Ground-state bootstrap of coupled anharmonic modes

On the whole of ℝ², with ħ = 1, H = ½(p_x² + p_y²) + V and
  V = 0.25x⁴ − y² + y⁴ + x²y − 0.5xy².
Bound the ground energy E₀ on both sides.

Bounds, including derived ones, are rounded outwards (lower ones down, upper ones up). Widths, growth factors and percentages come from the printed numbers, and keep two significant digits.

The partial derivatives of V are
  V_x = x³ + 2xy − 0.5y²
  V_y = 4y³ + x² − xy − 2y
Stationarity, ⟨[H, O]⟩ = 0, gives
  O = xp_x: ⟨p_x²⟩ = ⟨x⁴⟩ + 2⟨x²y⟩ − 0.5⟨xy²⟩
  O = yp_y: ⟨p_y²⟩ = 4⟨y⁴⟩ + ⟨x²y⟩ − ⟨xy²⟩ − 2⟨y²⟩
  O = p_x: ⟨x³⟩ + 2⟨xy⟩ − 0.5⟨y²⟩ = 0
  O = p_y: 4⟨y³⟩ + ⟨x²⟩ − ⟨xy⟩ − 2⟨y⟩ = 0
So E₀ = ⟨ε⟩, with ε = 0.75x⁴ + 3y⁴ + 2.5x²y − 1.25xy² − 2y².

Every state has ⟨O†O⟩ ≥ 0, and the ground state also has ⟨O†[H, O]⟩ ≥ 0, as O cannot lower its energy. For O = ∂_x + W, with a polynomial W, these are ⟨P⟩ ≥ 0 and ⟨N⟩ ≥ 0, where
  P = xV_x + W² − W_x, N = ½V_xx − 2WV_x + 0.5|∇W|², and likewise in the other variables.

From below:
  O = ∂_x − 0.5 + 0.8x + 0.5y + 0.2x² + 0.3xy: P₁ = 1.04x⁴ + 0.12x³y + 0.09x²y² + 0.32x³ + 2.68x²y − 0.2xy² + 0.44x² + 0.5xy + 0.25y² − 1.2x − 0.8y − 0.55
  O = ∂_y + 0.3 + 0.7y + 0.5x² − 0.1xy − 0.8y²: P₂ = 0.25x⁴ − 0.1x³y − 0.79x²y² + 0.16xy³ + 4.64y⁴ + 1.7x²y − 1.14xy² − 1.12y³ + 0.3x² − 0.06xy − 1.99y² + 0.1x + 2.02y − 0.61
  ε − 0.5P₁ − 0.5P₂ = 0.105x⁴ − 0.01x³y + 0.35x²y² − 0.08xy³ + 0.68y⁴ − 0.16x³ + 0.31x²y − 0.58xy² + 0.56y³ − 0.37x² − 0.22xy − 1.13y² + 0.55x − 0.61y + 0.58
This equals −0.25 + vᵀGv, where the positive pivots of G's Gaussian elimination show that it is a sum of squares:
  v = (y², xy, x², y, x, 1), G = [0.68, −0.04, 0.155, 0.28, −0.254, −0.659; −0.04, 0.04, −0.005, −0.036, 0.0467, 0.0241; 0.155, −0.005, 0.105, 0.1083, −0.08, −0.251; 0.28, −0.036, 0.1083, 0.188, −0.1341, −0.305; −0.254, 0.0467, −0.08, −0.1341, 0.132, 0.275; −0.659, 0.0241, −0.251, −0.305, 0.275, 0.83], pivots ≈ 0.68, 0.038, 0.069, 0.031, 3.2×10⁻⁴, 0.019
Hence E₀ ≥ −0.25.

From above:
  O = ∂_x + 1.8x + 0.1y: N₃ = −3.6x⁴ − 0.2x³y − 7.2x²y + 1.4xy² + 0.1y³ + 1.5x² + y + 1.625
  O = ∂_y + 0.1x + 2.8y: N₄ = −0.8xy³ − 22.4y⁴ − 0.2x³ − 5.4x²y + 5.6xy² + 0.4xy + 17.2y² − 0.5x + 2.925
  −ε − 0.25N₃ − 0.15N₄ − 0.06V_x + 0.05V_y = 0.15x⁴ + 0.05x³y + 0.12xy³ + 0.36y⁴ − 0.03x³ + 0.11x²y + 0.06xy² + 0.175y³ − 0.325x² − 0.23xy − 0.55y² + 0.075x − 0.35y − 0.845
This equals −1.38 + vᵀGv:
  v = (y², xy, x², y, x, 1), G = [0.36, 0.06, −0.015, 0.0875, −0.011, −0.31; 0.06, 0.03, 0.025, 0.041, −0.013, −0.095; −0.015, 0.025, 0.15, 0.068, −0.015, −0.17; 0.0875, 0.041, 0.068, 0.07, −0.02, −0.175; −0.011, −0.013, −0.015, −0.02, 0.015, 0.0375; −0.31, −0.095, −0.17, −0.175, 0.0375, 0.535], pivots ≈ 0.36, 0.020, 0.11, 0.0027, 0.0060, 0.034
Hence E₀ ≤ 1.38.

Give weight 1 to x and y and weight 2 to each momentum. Both conditions, for all O up to a total weight, and stationarity, for products of two such O, form a semidefinite program in the moments. Its least and greatest ⟨H⟩ bound E₀, and its duals are checked exactly. The width between the bounds is relative to the zero-point energy, E₀ − min V ≈ 2.47.

constraints | free moments | lower | upper | width | seconds
⟨V⟩ with position moments only | 14 | −1.9768 | none | — | 0.02
weight 2, without ⟨O†[H, O]⟩ ≥ 0 | 11 | −0.10 | none | — | 0.03
weight 2 (8 operators) | 17 | −0.10 | 1.30 | 0.57 | 0.04
weight 3 (16 operators) | 35 | 0.448 | 0.73 | 0.11 | 0.1
weight 4 (30 operators) | 52 | 0.48867 | 0.523 | 0.014 | 0.7
weight 5 (50 operators) | 85 | 0.4892166 | 0.48943 | 8.6×10⁻⁵ | 3
weight 6 (80 operators) | 115 | 0.48922109 | 0.48922212 | 4.2×10⁻⁷ | 15
weight 7 (120 operators) | 167 | 0.48922115 | 0.48922117 | 8.1×10⁻⁹ | 74

Trial states give E₀ ≤ 0.65 (Hartree product) and E₀ ≤ 0.48922117 (44 oscillator states a variable). The bootstrap's upper bound passes the first at weight 4.

With constraints left out at weight 5, each bound's distance from the opposite end of the best interval, [0.48922115, 0.48922117], grows by the factor in brackets:

restriction | lower | upper
no product of two momenta | 0.48894 (×62) | 0.503 (×66)
no O above weight 2 mixes variables | 0.4861 (×680) | 0.575 (×410)
⟨O†O⟩ only without momenta | 0.48855 (×150) | 0.500 (×52)
⟨O†[H, O]⟩ ≥ 0 only to weight 4, stationarity kept | 0.48867 (×120) | 0.523 (×160)
no O of weight 5 acts on y | 0.48891 (×68) | 0.504 (×71)

The same constraints bound other means. The further columns are uncertified.

mean of | certified at weight 5 | a loose optimum at weight 2, without ⟨O†[H, O]⟩ ≥ 0 | Hartree product state
x | [0.73498, 0.73562] | 0.62 | 0.39
y | [−0.58522, −0.58478] | −0.24 | −0.43
x² | [1.18012, 1.18089] | 1.29 | 0.72
y² | [0.71672, 0.71710] | 0.98 | 0.52
xy | [−0.62790, −0.62724] | −0.71 | −0.17
x⁴ | [2.9370, 2.9396] | 3.30 | 1.22
p_x² | [0.58441, 0.58475] | 0.51 | 0.49

The variance of y is at least 0.374, so the dipole sum rule makes its polarizability at least 4 × 0.374² ≥ 0.559. A Gaussian with variances 0.49 and 0.31, centred at (0.21, −0.28), gives E₀ ≤ 0.733, above the best upper bound by 9.9% of the zero-point energy. The harmonic approximation min V + ½Σω, with min V ≈ −1.977 and ω ≈ 2.04, 4.07, gives 1.078, which is provably too high.